# A lower bound that keeps the on-site repulsion, by freezing one spin at a time: 7 electrons in 6 orbitals of CH₂=CHCH₂···Cl···SiH₃ with Cl 1.82 Å from C2 and 4.31 Å from Si

The reacting complex CH₂=CHCH₂···Cl···SiH₃, with Cl 1.82 Å from C2 and 4.31 Å from Si, in a straight line. Bond lengths in Å: C3–C4 1.32. We keep 7 electrons in 6 atom-centred combinations of ROHF/6-31G orbitals of the doublet, and freeze the other 50. They are 1 = sp(Cl→C2), 2 = sp(C2→Cl), 3 = p(Cl), 4 = p(C3), 5 = p(C4), 6 = sp(Si). Only the Coulomb integrals (pp|qq) and the larger exchange integrals (pq|pq) are kept, and the mean field of the others is included in h.

H = Σ h_pq E_pq + ½ Σ (pq|rs) (E_pq E_rs − δ_qr E_ps), where E_pq = a†_p↑ a_q↑ + a†_p↓ a_q↓. It is defined by these rounded integrals, in units of 10 millihartree, with h_pq = h_qp and (pq|rs) = (qp|rs) = (rs|pq). Any others are zero.
h11 = −247, h22 = −210, h33 = −227, h44 = −167, h55 = −140, h66 = −101, h12 = −30, h16 = 2, h24 = −9, h25 = 1, h26 = −1, h34 = −1, h45 = −16
(11|11) = 63, (11|22) = 39, (11|33) = 50, (11|44) = 21, (11|55) = 15, (11|66) = 14, (22|22) = 73, (22|33) = 30, (22|44) = 30, (22|55) = 20, (22|66) = 10, (33|33) = 53, (33|44) = 19, (33|55) = 14, (33|66) = 14, (44|44) = 63, (44|55) = 33, (44|66) = 8, (55|55) = 60, (55|66) = 7, (66|66) = 40
(13|13) = 4

Proved bounds are rounded outwards, gaps and percentages come from the printed bounds, and a number after “at most” is rounded up. Means, estimates and other approximate numbers below are rounded one at a time, so a list of them can miss its exact total in the last digit, and one that shows as zero may just be small.

The aim is to bound the lowest energy E of 7 electrons from below, by an argument whose matrices have only one row for each orbital. Write n1 = E_11, T12 = E_12 + E_21 and so on, and |A|² = A†A.

## A trial state

For an upper bound use a Gutzwiller state ψ. Start from the determinant with these molecular orbitals, given as unnormalized combinations of orbitals 1 to 6:
two electrons in each of (50, 36, 0, 2, −4, −1), (0, 0, 50, 0, −1, 0) and (−1, 5, 0, 35, 50, 0)
one up electron in (−1, 2, 0, 0, −1, 50)
Expand it in occupations of the original orbitals, and multiply each term by g_p for every doubly occupied p, with g = (0.7, 0.9, 1, 0.95, 0.45, 1).
Summing exactly over its 224 determinants gives, for the occupations and the main hops,
⟨n1⟩ ≈ 1.16, ⟨n2⟩ ≈ 0.85, ⟨n3⟩ ≈ 2.00, ⟨n4⟩ ≈ 1.00, ⟨n5⟩ ≈ 0.99, ⟨n6⟩ ≈ 1.00, ⟨T12⟩ ≈ 1.90, ⟨T13⟩ ≈ 0.00, ⟨T24⟩ ≈ 0.29, ⟨T45⟩ ≈ 1.81
The one-electron part of H has the mean −1414.365 and the repulsion 524.705, both rounded up, so E ≤ −889.66.

## Dropping the fluctuations

Measure the charges from round values near their means, δn = n − (1.2, 0.8, 2, 1, 1, 1), and let W = ½ Σ (pp|qq) δn_p δn_q, summed over all p and q. Each exchange integral contributes ½ (pq|pq)(T_pq² − n_p − n_q) to H. Centre its square in the same way, and let
X = 2 T13²
Then
H − W − X = −711.66 − 23.7 n1 − 21.3 n2 − 18.5 n3 − 7.3 n4 − 8 n5 − 13.2 n6 − 30 T12 + 2 T16 − 9 T24 + T25 − T26 − T34 − 16 T45
Call the matrix of this one-electron operator F. Its eigenvalues, rounded down and checked exactly, are −53.45, −23.76, −18.43, −13.4, 3.41 and 13.61. The Coulomb matrix (pp|qq) is positive definite, so dropping W and X and filling the lowest levels gives Onsager's bound, E ≥ −711.66 − 2·53.45 − 2·23.76 − 2·18.43 − 13.4 = −916.34.

That is about 26.68 below the upper bound, and ⟨W⟩ in ψ accounts for 20.20 of it, because hopping keeps the charges fluctuating:
⟨δn1²⟩ ≈ 0.38, ⟨δn2²⟩ ≈ 0.39, ⟨δn3²⟩ ≈ 0.00, ⟨δn4²⟩ ≈ 0.31, ⟨δn5²⟩ ≈ 0.30, ⟨δn6²⟩ ≈ 0.00

## How much on-site repulsion can be kept

The next argument can handle on-site terms ½ u_p δn_p², so take as much of them out of W as leaves the rest a sum of squares. Then Σ u_p c_p² can't exceed Σ (pp|qq) c_p c_q for any charges c that add up to zero. The tightest limits from moving one charge between two orbitals, along with the tightest for each orbital, are
u1 + u2 ≤ 58, u1 + u3 ≤ 16, u2 + u3 ≤ 66, u3 + u6 ≤ 65, u4 + u5 ≤ 57
Each unit of u_p gains about ½ ⟨δn_p²⟩, and the estimates here use unrounded values. Equal values can go up to about 7.4, for an estimated gain of 5.1. By this estimate, it is better to spend where the fluctuation is largest for its coefficient in these limits. Within the limits from every possible c, we maximize a weighted sum of the √(u_p + ū), where ū is the limit for equal values. We try weighting by the fluctuations, and then by how fast each u_p raises the next argument's bound, and keep the u with the higher bound. Tuning numerically gives
u = (8, 35, 0, 15, 38, 0), with an estimated gain of 16.3.
With these values, the rest of W is smallest on a pattern of charges near c = (3, −2, −2, 1, 0, 0), which gives the limit 9 u1 + 4 u2 + 4 u3 + u4 ≤ 236.
The δn add up to zero, so eliminate δn6 from W′ = W − ½ Σ u_p δn_p² and complete the square in each of the others in turn. The weights are about 34, 6.4, 2.9, 2.8 and 0.51, all positive, so W′ ≥ 0, and dropping it leaves a Hubbard model.

## Freezing one spin at a time

Let z_p = n_p − 1 and s_pσ = 2 a†_pσ a_pσ − 1, which is ±1. Then ½ u_p z_p² = Δ_p (1 + s_p↑ s_p↓), with Δ = u/4. Following Langer and Mattis, give half of this interaction to each spin. The up electrons then move in a potential ±Δ_p that the down electrons set:
K↑ = Σ M_pq (a†_p↑ a_q↑ − ½ δ_pq), with M_pq = f_pq + δ_pq Δ_p s_p↓,
and likewise for K↓. Off the diagonal, f = F. On it, f_pp = F_pp − u_p z̄_p − μ − v_p, where z̄ = z − δn is roughly the mean of z, and μ is a chemical potential, which is tuned, and usually puts zero between the filled and empty eigenvalues of f, or near a half-filled one. The terms v_p z_p are held back to cancel ones that the squares will produce, so v is adjusted to match those, both before and after the squares are rounded. Take
Δ = (2, 8.75, 0, 3.75, 9.5, 0)
z̄ = (0.2, −0.2, 1, 0, 0, 0)
μ = −13
v = (−0.4, 0.6, 0, 0.4, 0.6, 0)
Then f has the diagonal (−11.9, −1.9, −5.5, 5.3, 4.4, −0.2). The constant gains tr F + Σ Δ + ½ Σ u z̄² + μ Σ z, and becomes −711.66 − 92 + 24 + 0.86 − 13 = −791.8. So
H ≥ K↑ + K↓ − 791.8 − 0.4 z1 + 0.6 z2 + 0.4 z4 + 0.6 z5

For two vectors χ and φ, let C = Σ χ_p a_p↑ and B = Σ (Mφ)_p a_p↑. The s_p↓ commute with every a_q↑, so B†B + BB† is just |Mφ|², and the terms with six fermion operators cancel between these two squares:
|wC + B|² + |wC† − B†|² = w² |χ|² + |Mφ|² + w ([C†, B] + [B†, C])
If the χ and φ run over dual bases, the commutators add up to 4K↑. Since s² = 1, |Mφ|² = φ·Qφ + 2 Σ Δ_p φ_p (fφ)_p s_p↓, where Q = f² + Δ². So, dividing by 4w and adding the two spins,
K↑ + K↓ ≥ −Σ (w |χ|² + φ·Qφ/w)/2 − Σ r_p z_p, with r_p = Δ_p Σ φ_p (fφ)_p/w,
where the unlabelled sums run over the basis, and each member has its own w > 0. Call the first sum the cost. The lower triangle of Q, rounded, is
1: 1050
2: 412, 1063
3: 0, 9, 31
4: 270, −47, 0, 380
5: −30, 147, 16, −164, 367
6: 6, −58, 0, 9, −1, 5

## Choosing the basis

The simplest choice makes χ = φ each orbital in turn, with w = √Q_pp. The cost is then about 32.4 + 32.6 + 5.6 + 19.5 + 19.1 + 2.2 = 111.4, which would give about −903.2 if the terms in z still cancelled. That wastes the off-diagonal part of Q. Replacing the basis vector φ⁽ᵏ⁾ by φ⁽ᵏ⁾ − x φ⁽ʲ⁾, and χ⁽ʲ⁾ by χ⁽ʲ⁾ + x χ⁽ᵏ⁾, keeps the bases dual. To second order it is best at x = Q_jk/(w_j (w_j + w_k)), where it gains Q_jk²/(2 w_j w_k (w_j + w_k)). These are the pairs with a Q_jk that is not rounded to zero, or the twelve largest if there are more, worked out from the unrounded Q.

| j, k | x | estimated gain |
| --- | --- | --- |
| 1, 2 | 0.20 | 1.24 |
| 1, 4 | 0.16 | 1.11 |
| 1, 5 | −0.02 | 0.01 |
| 1, 6 | 0.01 | 0.01 |
| 2, 3 | 0.01 | 0.01 |
| 2, 4 | −0.03 | 0.03 |
| 2, 5 | 0.09 | 0.33 |
| 2, 6 | −0.05 | 0.66 |
| 3, 5 | 0.12 | 0.05 |
| 4, 5 | −0.22 | 0.93 |
| 4, 6 | 0.02 | 0.04 |
| 5, 6 | 0.00 | 0.00 |

No basis can bring the cost below the trace of √Q, which is about 105.9. That is reached when Σ w χχᵀ = √Q, so take the χ from completing squares in √Q, which to first order gives the x above. We choose the basis before the last adjustment of v, and so with a Q slightly different from the one shown. The dual vectors φ form a triangular matrix. Round it to one decimal, move entries below its diagonal by 0.1 where that lowers the cost, and drop those that gain almost nothing. The χ are then the exact duals of the φ, and are shown rounded. Each w is near √(φ·Qφ/|χ|²), and each cost (w |χ|² + φ·Qφ/w)/2 is rounded up.

| φ | χ | φ·Qφ | w | cost |
| --- | --- | --- | --- | --- |
| (1, 0, 0, 0, 0, 0) | (1, 0.2, 0, 0.18, −0.02, −0.02) | 1049.6 | 31 | 33.57 |
| (−0.2, 1, 0, 0, 0, 0) | (0, 1, 0, −0.1, 0.12, −0.1) | 940 | 30 | 31.19 |
| (0, 0, 1, 0, 0, 0) | (0, 0, 1, 0, 0.1, 0) | 31.25 | 5.6 | 5.62 |
| (−0.2, 0.1, 0, 1, 0, 0) | (0, 0, 0, 1, −0.2, 0) | 299 | 17 | 17.64 |
| (0, −0.1, −0.1, 0.2, 1, 0) | (0, 0, 0, 0, 1, 0) | 296.6 | 17 | 17.23 |
| (0, 0.1, 0, 0, 0, 1) | (0, 0, 0, 0, 0, 1) | 4.1 | 2 | 2.03 |

They give r ≈ (−0.385, 0.542, 0.000, 0.356, 0.615, 0.000). Since |z_p| ≤ 1, what is left of Σ (v_p − r_p) z_p is at least −0.14. Hence
E ≥ −791.8 − 33.57 − 31.19 − 5.62 − 17.64 − 17.23 − 2.03 − 0.14 = −899.22
which closes 64% of the gap between Onsager's bound and the upper bound.

## Where the slack is

The lower bound is at most 9.56 below the upper bound. Evaluating each nonnegative part in ψ shows where that slack lies.

| part | slack |
| --- | --- |
| W′, the repulsion that was dropped | 3.86 |
| X, the exchange squares | 1.69 |
| the squares of the first row | 0.50 |
| the squares of the second row | 0.37 |
| the squares of the third row | 0.02 |
| the squares of the fourth row | 0.50 |
| the squares of the fifth row | 0.35 |
| the squares of the sixth row | 2.12 |
| rounding, and the leftover terms in z | 0.16 |
| rounding of the total and of the rows above | −0.01 |

## Result

So −899.22 ≤ E ≤ −889.66 is proved for this Hamiltonian. The window is 9.56 wide (about 96 millihartree). Diagonalizing in floating point gives E ≈ −889.72, which isn't part of the proof.

# The same method for 7 electrons in 6 orbitals of CH₂=CHCH₂···Cl···SiH₃ with Cl 2.01 Å from C2 and 2.82 Å from Si

The reacting complex CH₂=CHCH₂···Cl···SiH₃, with Cl 2.01 Å from C2 and 2.82 Å from Si, in a straight line. Bond lengths in Å: C3–C4 1.32. We keep 7 electrons in 6 atom-centred combinations of ROHF/6-31G orbitals of the doublet, and freeze the other 50. They are 1 = p(Cl→C2), 2 = sp(C2→Cl), 3 = p(Cl), 4 = p(C3), 5 = p(C4), 6 = sp(Si). Only the Coulomb integrals (pp|qq) and the larger exchange integrals (pq|pq) are kept, and the mean field of the others is included in h.

H = Σ h_pq E_pq + ½ Σ (pq|rs) (E_pq E_rs − δ_qr E_ps), where E_pq = a†_p↑ a_q↑ + a†_p↓ a_q↓. It is defined by these rounded integrals, in units of 10 millihartree, with h_pq = h_qp and (pq|rs) = (qp|rs) = (rs|pq). Any others are zero.
h11 = −247, h22 = −200, h33 = −232, h44 = −166, h55 = −139, h66 = −129, h12 = −21, h16 = 9, h24 = −9, h25 = 1, h26 = −2, h34 = −1, h45 = −16
(11|11) = 60, (11|22) = 35, (11|33) = 49, (11|44) = 20, (11|55) = 14, (11|66) = 22, (22|22) = 70, (22|33) = 28, (22|44) = 30, (22|55) = 20, (22|66) = 13, (33|33) = 52, (33|44) = 18, (33|55) = 13, (33|66) = 22, (44|44) = 63, (44|55) = 33, (44|66) = 10, (55|55) = 61, (55|66) = 9, (66|66) = 41
(13|13) = 4

The aim is to bound the lowest energy E of 7 electrons from below, by an argument whose matrices have only one row for each orbital.

## A trial state

For an upper bound use a Gutzwiller state ψ. Start from the determinant with these molecular orbitals, given as unnormalized combinations of orbitals 1 to 6:
two electrons in each of (50, 38, 0, 1, −5, −16), (0, 0, 50, 0, −1, 0) and (−1, 8, 0, 36, 50, 2)
one up electron in (0, 19, 0, 0, −6, 50)
Expand it in occupations of the original orbitals, and multiply each term by g_p for every doubly occupied p, with g = (0.85, 0.6, 1, 0.9, 0.45, 0.4).
Summing exactly over its 224 determinants gives, for the occupations and the main hops,
⟨n1⟩ ≈ 1.27, ⟨n2⟩ ≈ 0.79, ⟨n3⟩ ≈ 2.00, ⟨n4⟩ ≈ 0.99, ⟨n5⟩ ≈ 0.99, ⟨n6⟩ ≈ 0.95, ⟨T12⟩ ≈ 1.73, ⟨T13⟩ ≈ 0.00, ⟨T16⟩ ≈ −0.52, ⟨T24⟩ ≈ 0.35, ⟨T45⟩ ≈ 1.78
The one-electron part of H has the mean −1434.815 and the repulsion 547.212, both rounded up, so E ≤ −887.60.

## Dropping the fluctuations

Measure the charges from round values near their means, δn = n − (1.3, 0.8, 2, 1, 1, 0.9), and let W = ½ Σ (pp|qq) δn_p δn_q, summed over all p and q. Each exchange integral contributes ½ (pq|pq)(T_pq² − n_p − n_q) to H. Centre its square in the same way, and let
X = 2 T13²
Then
H − W − X = −735.305 − 21.2 n1 − 15.8 n2 − 19.1 n3 − 6.5 n4 − 7.2 n5 − 10.6 n6 − 21 T12 + 9 T16 − 9 T24 + T25 − 2 T26 − T34 − 16 T45
Its eigenvalues, rounded down and checked exactly, are −41.78, −23.31, −19.01, −12.87, 3.36 and 13.18. The Coulomb matrix (pp|qq) is positive definite, so dropping W and X and filling the lowest levels gives Onsager's bound, E ≥ −735.305 − 2·41.78 − 2·23.31 − 2·19.01 − 12.87 = −916.375.

That is about 28.78 below the upper bound, and ⟨W⟩ in ψ accounts for 20.57 of it, because hopping keeps the charges fluctuating:
⟨δn1²⟩ ≈ 0.35, ⟨δn2²⟩ ≈ 0.34, ⟨δn3²⟩ ≈ 0.00, ⟨δn4²⟩ ≈ 0.30, ⟨δn5²⟩ ≈ 0.29, ⟨δn6²⟩ ≈ 0.07

## How much on-site repulsion can be kept

The next argument can handle on-site terms ½ u_p δn_p², so take as much of them out of W as leaves the rest a sum of squares. Then Σ u_p c_p² can't exceed Σ (pp|qq) c_p c_q for any charges c that add up to zero. The tightest limits from moving one charge between two orbitals, along with the tightest for each orbital, are
u1 + u2 ≤ 60, u1 + u3 ≤ 14, u1 + u6 ≤ 57, u3 + u6 ≤ 49, u4 + u5 ≤ 58
Equal values can go up to about 6.6, for an estimated gain of 4.4. Tuning numerically gives
u = (8, 34, 0, 16, 36, 26), with an estimated gain of 15.7.
With these values, the rest of W is smallest on a pattern of charges near c = (3, −2, −2, 1, 0, 0), which gives the limit 9 u1 + 4 u2 + 4 u3 + u4 ≤ 235.
The δn add up to zero, so eliminate δn6 from W′ = W − ½ Σ u_p δn_p² and complete the square in each of the others in turn. The weights are about 12, 7.6, 2.0, 4.4 and 0.62, all positive, so W′ ≥ 0, and dropping it leaves a Hubbard model.

## Freezing one spin at a time

Take
Δ = (2, 8.5, 0, 4, 9, 6.5)
z̄ = (0.3, −0.2, 1, 0, 0, −0.1)
μ = −11
v = (−0.6, 1.2, 0, 0.1, 0.2, 1.1)
Then f has the diagonal (−12, 0.8, −8.1, 4.4, 3.6, 1.9). The constant gains tr F + Σ Δ + ½ Σ u z̄² + μ Σ z, and becomes −735.305 − 80.4 + 30 + 1.17 − 11 = −795.535. So
H ≥ K↑ + K↓ − 795.535 − 0.6 z1 + 1.2 z2 + 0.1 z4 + 0.2 z5 + 1.1 z6

The lower triangle of Q, rounded, is
1: 670
2: 217, 600
3: 0, 9, 67
4: 189, −63, 4, 373
5: −21, 148, 16, −137, 351
6: −49, −194, 0, 18, −2, 131

## Choosing the basis

The simplest choice makes χ = φ each orbital in turn, with w = √Q_pp. The cost is then about 25.9 + 24.5 + 8.2 + 19.3 + 18.7 + 11.4 = 108.0, which would give about −903.5 if the terms in z still cancelled. That wastes the off-diagonal part of Q. These are the pairs with a Q_jk that is not rounded to zero, or the twelve largest if there are more, worked out from the unrounded Q.

| j, k | x | estimated gain |
| --- | --- | --- |
| 1, 2 | 0.17 | 0.74 |
| 1, 4 | 0.16 | 0.79 |
| 1, 5 | −0.02 | 0.01 |
| 1, 6 | −0.05 | 0.11 |
| 2, 3 | 0.01 | 0.01 |
| 2, 4 | −0.06 | 0.10 |
| 2, 5 | 0.14 | 0.56 |
| 2, 6 | −0.22 | 1.88 |
| 3, 4 | 0.02 | 0.00 |
| 3, 5 | 0.07 | 0.03 |
| 4, 5 | −0.19 | 0.68 |
| 4, 6 | 0.03 | 0.02 |

No basis can bring the cost below the trace of √Q, which is about 102.2. That is reached when Σ w χχᵀ = √Q, so take the χ from completing squares in √Q, which to first order gives the x above.

| φ | χ | φ·Qφ | w | cost |
| --- | --- | --- | --- | --- |
| (1, 0, 0, 0, 0, 0) | (1, 0.2, 0, 0.18, −0.02, −0.06) | 670 | 25 | 26.86 |
| (−0.2, 1, 0, 0, 0, 0) | (0, 1, 0, −0.1, 0.12, −0.288) | 539.8 | 22 | 24.45 |
| (0, 0, 1, 0, 0, 0) | (0, 0, 1, 0, 0.1, 0.01) | 66.6 | 8.1 | 8.21 |
| (−0.2, 0.1, 0, 1, 0, 0) | (0, 0, 0, 1, −0.2, −0.02) | 309.3 | 17 | 17.95 |
| (0, −0.1, −0.1, 0.2, 1, 0) | (0, 0, 0, 0, 1, 0.1) | 287.4 | 17 | 17.04 |
| (0, 0.3, 0, 0, −0.1, 1) | (0, 0, 0, 0, 0, 1) | 63.22 | 8 | 7.96 |

They give r ≈ (−0.629, 1.147, 0.000, 0.159, 0.166, 1.056). Since |z_p| ≤ 1, what is left of Σ (v_p − r_p) z_p is at least −0.22. Hence
E ≥ −795.535 − 26.86 − 24.45 − 8.21 − 17.95 − 17.04 − 7.96 − 0.22 = −898.225
which closes 63% of the gap between Onsager's bound and the upper bound.

## Where the slack is

The lower bound is at most 10.63 below the upper bound.

| part | slack |
| --- | --- |
| W′, the repulsion that was dropped | 4.91 |
| X, the exchange squares | 1.46 |
| the squares of the first row | 1.05 |
| the squares of the second row | 0.71 |
| the squares of the third row | 0.01 |
| the squares of the fourth row | 0.68 |
| the squares of the fifth row | 0.22 |
| the squares of the sixth row | 1.34 |
| rounding, and the leftover terms in z | 0.25 |

## Result

So, rounding outwards, −898.23 ≤ E ≤ −887.60 is proved for this Hamiltonian. The window is 10.63 wide (about 106 millihartree). Diagonalizing in floating point gives E ≈ −887.79, which isn't part of the proof.

# The same method for 7 electrons in 6 orbitals of CH₂=CHCH₂···Cl···SiH₃ with Cl 3.96 Å from C2 and 2.17 Å from Si

The reacting complex CH₂=CHCH₂···Cl···SiH₃, with Cl 3.96 Å from C2 and 2.17 Å from Si, in a straight line. Bond lengths in Å: C3–C4 1.32. We keep 7 electrons in 6 atom-centred combinations of ROHF/6-31G orbitals of the doublet, and freeze the other 50. They are 1 = sp(Cl→Si), 2 = sp(Si→Cl), 3 = p(Cl), 4 = p(C3), 5 = p(C4), 6 = sp(C2). Only the Coulomb integrals (pp|qq) and the larger exchange integrals (pq|pq) are kept, and the mean field of the others is included in h.

H = Σ h_pq E_pq + ½ Σ (pq|rs) (E_pq E_rs − δ_qr E_ps), where E_pq = a†_p↑ a_q↑ + a†_p↓ a_q↓. It is defined by these rounded integrals, in units of 10 millihartree, with h_pq = h_qp and (pq|rs) = (qp|rs) = (rs|pq). Any others are zero.
h11 = −235, h22 = −144, h33 = −213, h44 = −140, h55 = −124, h66 = −143, h12 = −25, h16 = 1, h26 = −1, h45 = −16, h46 = −9, h56 = 1
(11|11) = 62, (11|22) = 32, (11|33) = 49, (11|44) = 11, (11|55) = 9, (11|66) = 14, (22|22) = 42, (22|33) = 26, (22|44) = 8, (22|55) = 7, (22|66) = 10, (33|33) = 52, (33|44) = 11, (33|55) = 9, (33|66) = 14, (44|44) = 63, (44|55) = 33, (44|66) = 29, (55|55) = 60, (55|66) = 19, (66|66) = 60
(13|13) = 4

The aim is to bound the lowest energy E of 7 electrons from below, by an argument whose matrices have only one row for each orbital.

## A trial state

For an upper bound use a Gutzwiller state ψ. Start from the determinant with these molecular orbitals, given as unnormalized combinations of orbitals 1 to 6:
two electrons in each of (5, 3, 0, 0, 0, 0), (0, 0, 1, 0, 0, 0) and (0, 0, 0, 14, 20, 11)
one up electron in (0, 1, 0, −1, −10, 20)
Expand it in occupations of the original orbitals, and multiply each term by g_p for every doubly occupied p, with g = (0.8, 0.85, 1, 0.95, 0.45, 0.3).
Summing exactly over its 54 determinants gives, for the occupations and the main hops,
⟨n1⟩ ≈ 1.38, ⟨n2⟩ ≈ 0.63, ⟨n3⟩ ≈ 2.00, ⟨n4⟩ ≈ 0.95, ⟨n5⟩ ≈ 1.05, ⟨n6⟩ ≈ 1.00, ⟨T12⟩ ≈ 1.82, ⟨T13⟩ ≈ 0.00, ⟨T45⟩ ≈ 1.74, ⟨T46⟩ ≈ 0.56
The one-electron part of H has the mean −1324.00 and the repulsion 480.10, both rounded up, so E ≤ −843.90.

## Dropping the fluctuations

Measure the charges from round values near their means, δn = n − (1.4, 0.6, 2, 1, 1, 1), and let W = ½ Σ (pp|qq) δn_p δn_q, summed over all p and q. Each exchange integral contributes ½ (pq|pq)(T_pq² − n_p − n_q) to H. Centre its square in the same way, and let
X = 2 T13²
Then
H − W − X = −670.7 − 30 n1 − 18 n2 − 18.8 n3 − 4.3 n4 − 7.2 n5 − 11.4 n6 − 25 T12 + T16 − T26 − 16 T45 − 9 T46 + T56
Its eigenvalues, rounded down and checked exactly, are −49.72, −24.33, −18.8, −11.32, 1.81 and 12.64. The Coulomb matrix (pp|qq) is positive definite, so dropping W and X and filling the lowest levels gives Onsager's bound, E ≥ −670.7 − 2·49.72 − 2·24.33 − 2·18.8 − 11.32 = −867.72.

That is about 23.82 below the upper bound, and ⟨W⟩ in ψ accounts for 17.24 of it, because hopping keeps the charges fluctuating:
⟨δn1²⟩ ≈ 0.36, ⟨δn2²⟩ ≈ 0.36, ⟨δn3²⟩ ≈ 0.00, ⟨δn4²⟩ ≈ 0.32, ⟨δn5²⟩ ≈ 0.29, ⟨δn6²⟩ ≈ 0.06

## How much on-site repulsion can be kept

The next argument can handle on-site terms ½ u_p δn_p², so take as much of them out of W as leaves the rest a sum of squares. Then Σ u_p c_p² can't exceed Σ (pp|qq) c_p c_q for any charges c that add up to zero. The tightest limits from moving one charge between two orbitals, along with the tightest for each orbital, are
u1 + u2 ≤ 40, u1 + u3 ≤ 16, u2 + u3 ≤ 42, u4 + u5 ≤ 57, u4 + u6 ≤ 65
Equal values can go up to about 7.7, for an estimated gain of 5.4. Tuning numerically gives
u = (9, 22, 0, 26, 25, 18), with an estimated gain of 14.0.
With these values, the rest of W is smallest on a pattern of charges near c = (3, −3, −1, −2, 2, 1), which gives the limit 9 u1 + 9 u2 + u3 + 4 u4 + 4 u5 + u6 ≤ 514.
The δn add up to zero, so eliminate δn6 from W′ = W − ½ Σ u_p δn_p² and complete the square in each of the others in turn. The weights are about 34, 2.3, 2.4, 7.6 and 0.89, all positive, so W′ ≥ 0, and dropping it leaves a Hubbard model.

## Freezing one spin at a time

Take
Δ = (2.25, 5.5, 0, 6.5, 6.25, 4.5)
z̄ = (0.4, −0.4, 1, 0, 0, 0)
μ = −11
v = (−0.9, 1.9, 0, 0.7, 0.3, −0.3)
Then f has the diagonal (−21.7, −0.1, −7.8, 6, 3.5, −0.1). The constant gains tr F + Σ Δ + ½ Σ u z̄² + μ Σ z, and becomes −670.7 − 89.7 + 25 + 2.48 − 11 = −743.92. So
H ≥ K↑ + K↓ − 743.92 − 0.9 z1 + 1.9 z2 + 0.7 z4 + 0.3 z5 − 0.3 z6

The lower triangle of Q, rounded, is
1: 1102
2: 544, 656
3: 0, 0, 61
4: −9, 9, 0, 415
5: 1, −1, 0, −161, 308
6: 3, −25, 0, −69, 147, 104

## Choosing the basis

The simplest choice makes χ = φ each orbital in turn, with w = √Q_pp. The cost is then about 33.2 + 25.6 + 7.8 + 20.4 + 17.6 + 10.2 = 114.8, which would give about −858.7 if the terms in z still cancelled. That wastes the off-diagonal part of Q. These are the pairs with a Q_jk that is not rounded to zero, or the twelve largest if there are more, worked out from the unrounded Q.

| j, k | x | estimated gain |
| --- | --- | --- |
| 1, 2 | 0.28 | 2.96 |
| 1, 4 | −0.01 | 0.00 |
| 1, 5 | 0.00 | 0.00 |
| 1, 6 | 0.00 | 0.00 |
| 2, 4 | 0.01 | 0.00 |
| 2, 5 | 0.00 | 0.00 |
| 2, 6 | −0.03 | 0.03 |
| 4, 5 | −0.21 | 0.95 |
| 4, 6 | −0.11 | 0.38 |
| 5, 6 | 0.30 | 2.18 |

No basis can bring the cost below the trace of √Q, which is about 107.2. That is reached when Σ w χχᵀ = √Q, so take the χ from completing squares in √Q, which to first order gives the x above.

| φ | χ | φ·Qφ | w | cost |
| --- | --- | --- | --- | --- |
| (1, 0, 0, 0, 0, 0) | (1, 0.3, 0, 0, 0, 0) | 1102 | 32 | 34.66 |
| (−0.3, 1, 0, 0, 0, 0) | (0, 1, 0, 0, 0, 0) | 429 | 21 | 20.72 |
| (0, 0, 1, 0, 0, 0) | (0, 0, 1, 0, 0, 0) | 60.8 | 7.8 | 7.8 |
| (0, 0, 0, 1, 0, 0) | (0, 0, 0, 1, −0.2, −0.08) | 415.3 | 20 | 20.85 |
| (0, 0, 0, 0.2, 1, 0) | (0, 0, 0, 0, 1, 0.4) | 260.5 | 15 | 17.39 |
| (0, 0, 0, 0, −0.4, 1) | (0, 0, 0, 0, 0, 1) | 35.7 | 6 | 5.98 |

They give r ≈ (−0.93, 1.94, 0.00, 0.67, 0.29, −0.38). Since |z_p| ≤ 1, what is left of Σ (v_p − r_p) z_p is at least −0.19. Hence
E ≥ −743.92 − 34.66 − 20.72 − 7.8 − 20.85 − 17.39 − 5.98 − 0.19 = −851.51
which closes 68% of the gap between Onsager's bound and the upper bound.

## Where the slack is

The lower bound is at most 7.61 below the upper bound.

| part | slack |
| --- | --- |
| W′, the repulsion that was dropped | 3.26 |
| X, the exchange squares | 1.25 |
| the squares of the first row | 0.27 |
| the squares of the second row | 0.31 |
| the squares of the third row | 0.00 |
| the squares of the fourth row | 0.79 |
| the squares of the fifth row | 0.36 |
| the squares of the sixth row | 1.14 |
| rounding, and the leftover terms in z | 0.24 |
| rounding of the total and of the rows above | −0.01 |

## Result

So −851.51 ≤ E ≤ −843.90 is proved for this Hamiltonian. The window is 7.61 wide (about 76 millihartree). Diagonalizing in floating point gives E ≈ −843.98, which isn't part of the proof.